Ternary alloy on the honeycomb bilayer: how to share the energy among clusters

The infinite honeycomb bilayer consists of the integer points (x, y, z) with z = 0 or 1 and x − y not divisible by 3, with metric R² = x² + xy + y² + z². Each site holds an atom X, Y or Z. An X or Y has the energy −μ, and a pair of them has V, labelled by its symmetry class and species. Z has no energy.

class | R² | example | pairs per site
1 | 1 | (1,0,0) to (0,1,0), Δz = 0 | 3/2
1′ | 1 | (1,0,0) to (1,0,1), Δz = ±1 | 1/2

Bound the ground-state energy per site, E₀, for (V₁_XX, V₁_YY, V₁_XY, V₁′_XX, V₁′_YY, V₁′_XY, μ_X, μ_Y) = (4, −1, 4, 3, 1, −4, 3, 2), (5, 2, 3, 4, 3, −4, 5, 3) and (6, 6, 1, 1, −4, 1, 3, 9).

With θ and P the fractions of sites and of ordered pairs that hold those species, the energy per site is E = (3/2)V₁_XX P₁_XX + (3/2)V₁_YY P₁_YY + 3V₁_XY P₁_XY + (1/2)V₁′_XX P₁′_XX + (1/2)V₁′_YY P₁′_YY + V₁′_XY P₁′_XY − μ_X θ_X − μ_Y θ_Y. If a cluster's energy ε averages to E over its symmetry images, then E₀ ≥ min ε. Equal shares divide each coefficient by the number of such terms in the cluster. Optimized shares, from a linear program, move weight between terms that are congruent under the lattice's symmetries. Consistent marginals also allow differences of congruent products that are not in H, which average to zero too. Every bound is checked exactly on all states. The clusters need not be nested, and a site's letter also stands for its value.

sites | cluster | terms in θ_X, θ_Y, P₁_XX, P₁_YY, P₁_XY, P₁′_XX, P₁′_YY, P₁′_XY | states up to symmetry
4 | a (1,0,0), b (0,1,0), c (1,0,1), d (0,1,1) | 4, 4, 2, 2, 4, 2, 2, 4 | 27
5 | a (1,−1,0), b (1,0,0), c (2,0,0), d (0,1,0), e (1,0,1) | 5, 5, 3, 3, 6, 1, 1, 2 | 90
6 | a (1,0,0), b (2,0,0), c (0,1,0), d (1,0,1), e (2,0,1), f (0,1,1) | 6, 6, 4, 4, 8, 3, 3, 6 | 216
8 | a (1,−1,0), b (1,0,0), c (2,0,0), d (0,1,0), e (1,−1,1), f (1,0,1), g (2,0,1), k (0,1,1) | 8, 8, 6, 6, 12, 4, 4, 8 | 771

The 4-site cluster can be checked by hand. The table below lists its states up to symmetry, with their sums of the terms in θ_X, θ_Y, P₁_XX, P₁_YY, P₁_XY, P₁′_XX, P₁′_YY, P₁′_XY, and their energies.
For (4, −1, 4, 3, 1, −4, 3, 2), equal shares for (θ_X, θ_Y, P₁_XX, P₁_YY, P₁_XY, P₁′_XX, P₁′_YY, P₁′_XY) are (−3/4, −1/2, 3, −3/4, 3, 3/4, 1/4, −1), which gives ε₁ ≥ −7/2.
For (5, 2, 3, 4, 3, −4, 5, 3), equal shares are (−5/4, −3/4, 15/4, 3/2, 9/4, 1, 3/4, −1), which gives ε₂ ≥ −3.
For (6, 6, 1, 1, −4, 1, 3, 9), equal shares are (−3/4, −9/4, 9/2, 9/2, 3/4, 1/4, −1, 1/4), which gives ε₃ ≥ −11/2.

abcd | sums of its terms | 4ε₁ | 4ε₂ | 4ε₃
ZZZZ | 0, 0, 0, 0, 0, 0, 0, 0 | 0 | 0 | 0
ZZZX | 1, 0, 0, 0, 0, 0, 0, 0 | −3 | −5 | −3
ZZZY | 0, 1, 0, 0, 0, 0, 0, 0 | −2 | −3 | −9
ZZXX | 2, 0, 1, 0, 0, 0, 0, 0 | 6 | 5 | 12
ZZXY | 1, 1, 0, 0, 1, 0, 0, 0 | 7 | 1 | −9
ZZYY | 0, 2, 0, 1, 0, 0, 0, 0 | −7 | 0 | 0
ZXZX | 2, 0, 0, 0, 0, 1, 0, 0 | −3 | −6 | −5
ZXZY | 1, 1, 0, 0, 0, 0, 0, 1 | −9 | −12 | −11
ZXXZ | 2, 0, 0, 0, 0, 0, 0, 0 | −6 | −10 | −6
ZXXX | 3, 0, 1, 0, 0, 1, 0, 0 | 6 | 4 | 10
ZXXY | 2, 1, 0, 0, 1, 0, 0, 1 | 0 | −8 | −11
ZXYZ | 1, 1, 0, 0, 0, 0, 0, 0 | −5 | −8 | −12
ZXYX | 2, 1, 0, 0, 1, 1, 0, 0 | 7 | 0 | −11
ZXYY | 1, 2, 0, 1, 0, 0, 0, 1 | −14 | −9 | −2
ZYZY | 0, 2, 0, 0, 0, 0, 1, 0 | −3 | −3 | −22
ZYXX | 2, 1, 1, 0, 0, 0, 0, 1 | 0 | −2 | 4
ZYXY | 1, 2, 0, 0, 1, 0, 1, 0 | 6 | 1 | −22
ZYYZ | 0, 2, 0, 0, 0, 0, 0, 0 | −4 | −6 | −18
ZYYX | 1, 2, 0, 0, 1, 0, 0, 1 | 1 | −6 | −17
ZYYY | 0, 3, 0, 1, 0, 0, 1, 0 | −8 | 0 | −13
XXXX | 4, 0, 2, 0, 0, 2, 0, 0 | 18 | 18 | 26
XXXY | 3, 1, 1, 0, 1, 1, 0, 1 | 12 | 6 | 5
XXYY | 2, 2, 1, 1, 0, 0, 0, 2 | −9 | −3 | 14
XYXY | 2, 2, 0, 0, 2, 1, 1, 0 | 18 | 9 | −21
XYYX | 2, 2, 0, 0, 2, 0, 0, 2 | 6 | −6 | −16
XYYY | 1, 3, 0, 1, 1, 0, 1, 1 | −3 | 0 | −12
YYYY | 0, 4, 0, 2, 0, 0, 2, 0 | −12 | 6 | −8

For (4, −1, 4, 3, 1, −4, 3, 2), take species X at (0,1,1); species Z at (1,0,1); otherwise species Y, with periods (1,1,0), (−1,2,0) (4-site cell). Its moments (θ_X, θ_Y, P₁_XX, P₁_YY, P₁_XY, P₁′_XX, P₁′_YY, P₁′_XY) are (1/4, 1/2, 0, 1/2, 0, 0, 0, 1/4), so E₀ ≤ −7/2. The table gives a lowest state of each cluster under equal shares, and its lower bounds. Gaps, in brackets, are relative to the ordering energy (a uniformly random configuration’s energy minus this one’s), −1/18 + 7/2 = 31/9. Consistent marginals gain nothing over optimized shares on these clusters. An entry “same” repeats the bound to its left.

sites | lowest state | equal | optimized
4 | ZXYY | −7/2 | same
5 | YYYYX | −57/10 (64%) | −7/2
6 | ZXXYYY | −49/12 (17%) | −7/2
8 | XZXXYYYY | −35/8 (25%) | −7/2

So E₀ = −7/2. On 5 sites equal shares pick YYYYX, which, averaged over the cluster's symmetries, gives ⟨aˣ⟩ = 0 but ⟨eˣ⟩ = 1 (aˣ is 1 if a holds X, and otherwise 0), although these are congruent.

For (5, 2, 3, 4, 3, −4, 5, 3), take species Y at (0,1,1); species X at (0,1,0); otherwise species Z, with periods (1,1,0), (−1,2,0) (4-site cell). Its moments are (1/4, 1/4, 0, 0, 0, 0, 0, 1/4), so E₀ ≤ −3. Gaps, in brackets, are relative to the ordering energy, −5/9 + 3 = 22/9. Consistent marginals gain nothing over optimized shares on these clusters.

sites | lowest state | equal | optimized
4 | ZXZY | −3 | same
5 | XZXXX | −4 (41%) | −3
6 | ZXXZYY | −4 (41%) | −3
8 | XZXXYZYY | −9/2 (61%) | −3

So E₀ = −3. On 5 sites equal shares pick XZXXX, which gives ⟨bˣ⟩ = 0 but ⟨eˣ⟩ = 1.

For (6, 6, 1, 1, −4, 1, 3, 9), take species Y where x − y ≡ 1 mod 3; otherwise species Z (4-site cell). Its moments are (0, 1/2, 0, 0, 0, 0, 1/2, 0), so E₀ ≤ −11/2. Gaps, in brackets, are relative to the ordering energy, −31/18 + 11/2 = 34/9. Consistent marginals gain nothing over optimized shares on these clusters.

sites | lowest state | equal | optimized
4 | ZYZY | −11/2 | same
5 | YZYYY | −36/5 (45%) | −11/2
6 | ZYYZYY | −22/3 (49%) | −11/2
8 | YZYYYZYY | −33/4 (73%) | −11/2

So E₀ = −11/2. On 5 sites equal shares pick YZYYY, which gives ⟨bʸ⟩ = 0 but ⟨eʸ⟩ = 1.

The linear programs for the two largest clusters took 0.09 s on 6 sites and 0.3 s on 8 sites.